Zero-point isotope shift between ⁸⁸Sr¹⁰B and ⁸⁸Sr¹¹B

The ⁴Σ⁻ state of ⁸⁸Sr¹⁰B, not rotating and with electron spin ignored, is modelled in cm⁻¹ on the whole line by

H = −2.26918 d²/dx² + V, V = 19610y² + 800y³ + 100y⁴ − 400y⁵, y = 1 − e⁻ˣ < 1.

Here x = 1.1(r − 2.497) for a bond length r in Å, and the reduced mass 8.98904 u gives the kinetic coefficient K = 2.26918. V was fitted to CCSD(T)/def2-TZVPP energies from 2.15 to 2.99 Å (rms error 2 cm⁻¹ about its unrounded minimum) and made to keep a single well outside that range; the rounded numbers define H.

For ⁸⁸Sr¹¹B (reduced mass 9.78396 u) V is the same and K = 2.08481. With E(K) the lowest eigenvalue, bound Δ = E(2.26918) − E(2.08481), and the rms spread of r in ⁸⁸Sr¹⁰B. All claims are about this model, not about experiment.

Bounds, including derived ones and any figure marked "at least", are rounded outwards (lower ones down, upper ones up). Percentages of Δ come from the printed bounds, and ⟨V⟩ is the printed upper bound less the kinetic energy.

Sturm's theorem gives V ≥ 19243(y + 0.0002)² − 0.05, a Morse curve, so at each K used below

E(K) ≥ 1.0002√(19243K) − K/4 − 0.05.

This is 208.38 for ⁸⁸Sr¹⁰B and 199.76 for ⁸⁸Sr¹¹B. The state exp(−px − be⁻ˣ) has kinetic energy Kp/2. For ⁸⁸Sr¹⁰B, p = 92.53 and b = 93 give 104.98361 and ⟨V⟩ ≈ 105.42612, so E ≤ 210.40973, with energy variance 0.5974. For ⁸⁸Sr¹¹B, p = 96.53 and b = 97 give 100.62335 and ⟨V⟩ ≈ 101.07880, so E ≤ 201.70215, with energy variance 0.5063. From V ≥ 19200y², the next levels are at least 621 and 595.5. Temple's inequality subtracts 0.5974/410.59 and 0.5063/393.80, leaving the lower bounds 210.40827 and 201.70086.

Subtracting gives 6.6 ≤ Δ ≤ 10.7 with the Morse bound. But H is linear in K, so E(K) is concave, and the slope Δ/0.18437 lies between those of chords reaching a distance h further out on either side, to fictitious masses. Errors in E are then multiplied by 0.18437/h, while curvature costs more as h grows. With h = 1, the Morse formula gives E(3.26918) ≥ 249.99 and E(1.08481) ≥ 144.18, so

(249.99 − 210.40973)/1 ≤ Δ/0.18437 ≤ (201.70215 − 144.18)/1, or 7.2 ≤ Δ ≤ 10.7.

The table repeats this with three grades of bound on E, each also calculated at the fictitious masses. The last multiplies the trial state by a sextic in y (4 ms per mass), which gives [210.4092647, 210.4092648] and [201.7017352, 201.7017353] for the two real ones.

Δ from | Morse | Temple | Temple, 7 functions
subtraction | [6.6, 10.7] | [8.7061, 8.7089] | [8.7075294, 8.7075296]
h = 1 | [7.2, 10.7] | [7.7, 10.4] | [7.7, 10.4]
h = 0.3 | [6.9, 10.4] | [8.25, 9.25] | [8.26, 9.25]
h = 0.08 | [3.7, 13.4] | [8.44, 8.99] | [8.45, 8.99]
h = 0.02 | [−11, 27] | [8.49, 8.94] | [8.50, 8.92]
h = 0.004 | [−85, 99] | [8.45, 8.96] | [8.52, 8.91]

With the Morse bound, chords at h = 1 narrow the width from 47% of Δ to 40%. With Temple's, subtraction (0.032% of Δ) beats the best chords (5.2%, at h = 0.02). With 7 functions, subtraction (2.3×10⁻⁶% of Δ) beats the best chords (4.5%, at h = 0.004). The table's best ends give 8.7075294 ≤ Δ ≤ 8.7075296 cm⁻¹. The harmonic rule √19610·(√2.26918 − √2.08481) = 8.75120 is too high by at least 0.043; less the Morse term 0.18437/4 it is 8.70511, too low by at least 0.0024.

The slope dE/dK is ⟨−d²/dx²⟩. Chords to K = 2.26918 ± 0.002, with 11 functions, put it between 46.2337 and 46.2543, so Heisenberg's inequality gives Var x ≥ 1/(4·46.2543). In the other direction, the sum rule Σₙ(Eₙ − E₀)|x₀ₙ|² = 2.26918 gives Var x ≤ 2.26918/(E₁ − E₀). From V ≥ 19300(y + 0.002)² − 4, E₂ ≥ 1030, and Lehmann's method with 10 functions proves E₁ − E₀ ≥ 417.649. Dividing by the scale 1.1 Å⁻¹, the rms spread of r in ⁸⁸Sr¹⁰B lies in [6.683, 6.701] pm. A grid solution has 6.693 pm, with 0.50% of the sum rule beyond n = 1 (both uncertified). The harmonic value 6.6671 pm is too low by at least 0.015 pm.

Gaps and ratios use the printed bounds unless stated. Intermediate decimals and uncertified values are each rounded from full precision.